Six spin-polarized electrons on Haldane's sphere at 2l = 13 with V₁ repulsion

N = 6 spin-polarized electrons share the 14 orbitals of one Landau level on a sphere, a finite shell with l = 13/2. That is the value 2l = 2 N + 1 of the anti-Pfaffian ν = 1/2 state. With n_m the number of pairs of angular momentum 2l − m (m odd), and Haldane's pseudopotentials V_m as coefficients,
H = n₁.
Bound the ground-state energy E.

Bounds are rounded outwards (lower ones down, upper ones up). Gaps come from the printed numbers.

The 7 numbers n_m ≥ 0 sum to 15. Spread evenly over the pair states they give 4.12, the mean energy of all 3,003 states. The occupations 10000111100001 of the L_z orbitals give E ≤ 2.05. An unrestricted determinant (80 ms) gives E ≤ 1.76. The best vector in 151 occupation states (20 ms) gives E ≤ 1.03. Gaps to the best upper bound are given as shares of the 3.09 gained below that mean.

Minimizing ⟨H⟩ over mean n_m, under conditions that every state obeys, bounds E from below. The rank-k density multipole has the square G_k = 6 + 2 Σ R_k(m) n_m ≥ 0, where the 6j symbol in R_k(m) = 14(−1)^m{13/2 13/2 13−m; 13/2 13/2 k} makes it a polynomial in x = (13 − m)(14 − m)/97.5 − 1: R₁ = x, R₂ = (195 x² + 2 x − 65)/128.
The G_k with k ≤ 10 leave the bound at the trivial 0. So does the full linear program, which leaves a gap of 33%.

For cubic O, O†O + OO† has no three-body part, so it constrains the n_m too. Its positivity for O = a†a†a† (T1: 15 blocks up to 2×2, 30 ms) leaves the bound as it is. Adding O = a†a†a (T2: 19 blocks up to 7×7, 70 ms) gives 0.53 (gap 16%). In all, 0.53 ≤ E ≤ 1.03, with the lower bound from the run with T2, whose own certificate isn't printed.

The mean n_m at each optimum, and the structure factor from all the unrounded n_m (uncertified):
m | x | spread evenly | linear program | + T1, T2 | best trial
1 | 0.60 | 4.12 | 0 | 0.53 | 1.03
3 | 0.13 | 3.46 | 9.49 | 7.27 | 6.43
5 | −0.26 | 2.80 | 0 | 2.81 | 3.02
7 | −0.57 | 2.14 | 0.94 | 1.05 | 1.55
9 | −0.79 | 1.48 | 4.23 | 1.59 | 1.61
11 | −0.94 | 0.82 | 0.34 | 1.47 | 1.12
13 | −1.00 | 0.16 | 0 | 0.27 | 0.24
G_k/6 for k = 1, …, 12, linear program: 0, 0.19, 0.30, 1.47, 2.63, 0.38, 0, 0.09, 0, 1.12, 1.01, 0.24.
+ T1, T2: 0.00, 0.18, 0.44, 1.83, 1.44, 0.73, 0.43, 0.20, 0.31, 0.49, 0.78, 0.73.
Best trial: 0.07, 0.18, 0.62, 1.55, 1.30, 0.74, 0.47, 0.33, 0.35, 0.52, 0.68, 0.67.

With the same H and other fluxes:
2l | E ≥ | E ≤
11 | 1.73 | 1.74
12 | 1.13 | 1.46
13 | 0.53 | 1.03
14 | 0.07 | 0.61
The cusp E(12) + E(14) − 2E(13) lies between −0.86 and 1.01, which leaves its sign open.